The one-dimensional soft-Coulomb model of H₃

Three electrons on a continuous line repel by w(r) = 1/√(r² + 0.25), in atomic units. Fixed nuclei of charges 1, 1 and 1 at x = −2.5, −0.5 and 2.5 attract each with v(x) = −1/√((x + 2.5)² + 0.25) − 1/√((x + 0.5)² + 0.25) − 1/√((x − 2.5)² + 0.25). E is the lowest doublet, and E′ the lowest quartet. Nuclear repulsion is not included.

Bounds, including those on v and orbital energies, are rounded outwards (lower ones down, upper ones up). Gaps come from the printed numbers.

Cutting the line at ±10 with Neumann conditions can only lower E, and v ≥ −0.319 outside. With one, two or three electrons out there, their repulsion dropped and the rest bounded as below, the energy is at least −3.651 − 0.319 = −3.970, −2.174 − 2 × 0.319 = −2.812 or −3 × 0.319 = −0.957. So a lower bound for |x| < 10 holds on the whole line, up to −3.970.

At the nuclei, v(−2.5) = −2 − 1/√4.25 − 1/√25.25 = −2.684, v(−0.5) = −1/√4.25 − 2 − 1/√9.25 = −2.814 and v(2.5) = −1/√25.25 − 1/√9.25 − 2 = −2.528. Inside the cuts, orbitals 1 to 4 have energies of at least −2.174, −1.783, −1.605, −0.914. Dropping w gives E ≥ −2 × 2.174 − 1.783 = −6.131.

A preliminary trial state gives E ≤ −4.62. Bazley's inequality w ≥ P[P(w + c)⁻¹P]⁻¹P − c holds for any projection P and shift c > 0. If P keeps the orbital products with energy under the cutoff −4.62 + 3c, all others stay at or above −4.62, and a finite matrix gives the bound. Projected singly, the pairs in the orbitals (1,1,2), even or odd under exchange, would trade means for harmonic means:
pair | number | ⟨w⟩ | 1/⟨1/(w + 0.02)⟩ − 0.02
(1,1) even | 1 | 1.022 | 0.752
(1,2) odd | 1.5 | 0.524 − 0.138 ≈ 0.386 | 0.319
(1,2) even | 0.5 | 0.524 + 0.138 ≈ 0.662 | 0.412
First order is about −6.131 + 1.022 + 1.5 × 0.386 + 0.5 × 0.662 ≈ −4.199. The cutoff −4.56 keeps 19 doublets and gives −4.669. The best trial state's main configurations in the first eight orbitals have these uncertified weights.
orbitals | energy | in that matrix's lowest state | in the best trial state
(1,1,2) | −2 × 2.174 − 1.783 = −6.131 | 0.6333 | 0.6034
(1,1,3) | −2 × 2.174 − 1.605 = −5.953 | 0.1899 | 0.1799
(1,2,3) | −2.174 − 1.783 − 1.605 = −5.562 | 0.0587 | 0.0683
(2,3,3) | −1.783 − 2 × 1.605 = −4.993 | 0.0447 | 0.0497
(2,2,3) | −2 × 1.783 − 1.605 = −5.171 | 0.0245 | 0.0287
(1,1,4) | −2 × 2.174 − 0.914 = −5.262 | 0.0187 | 0.0199
(1,2,4) | −2.174 − 1.783 − 0.914 = −4.871 | 0.0080 | 0.0135
all others | – | 0.0222 | 0.0366

Rayleigh–Ritz with walls at ±10 gives upper bounds, and gaps are relative to w's effect, 1.50.
c | cutoff | Neumann states | lower | upper | gap | time
0.02 | −4.56 | 19 | −4.669 | −4.602 | 4.5% | 40 ms
0.2 | −4.02 | 46 | −4.647 | −4.615 | 2.1% | 50 ms
0.5 | −3.12 | 112 | −4.637 | −4.624 | 0.87% | 60 ms
1 | −1.62 | 386 | −4.6321 | −4.6275 | 0.31% | 0.11 s
2 | 1.38 | 1450 | −4.6298 | −4.6284 | 0.093% | 1.3 s
So −4.6298 ≤ E ≤ −4.6284. Removing electrons in turn (the least spin is lowest, by Lieb–Mattis) leaves H₃⁺ in [−3.65042, −3.65040], costing 0.97798 to 0.97940, then H₃²⁺ in [−2.17329, −2.17328], costing 1.47711 to 1.47714.

The same method encloses the other state.
state | bound without w (inside the cuts) | main orbitals and weight | lower | upper | minus E
lowest quartet | −5.562 | (1,2,3), 95% | −4.45189 | −4.45161 | [0.17651, 0.17819]

Moving the three nuclei gives:
spacings | nuclear repulsion | that plus E | E′ − E
1, 2 | w(1) + w(2) + w(3) = 1.7083 | [−3.7803, −3.7719] | [0.6725, 0.6834]
1.5, 2.5 | w(1.5) + w(2.5) + w(4) = 1.2728 | [−3.7161, −3.7065] | [0.3751, 0.3864]
2, 3 | w(2) + w(3) + w(5) = 1.01288 | [−3.6170, −3.6155] | [0.17651, 0.17819]
2.5, 3.5 | w(2.5) + w(3.5) + w(6) = 0.8412 | [−3.5605, −3.5587] | [0.06980, 0.07237]
3.5, 4.5 | w(3.5) + w(4.5) + w(8) = 0.6285 | [−3.52875, −3.52843] | [0.00808, 0.00865]
The total rises at each step outwards.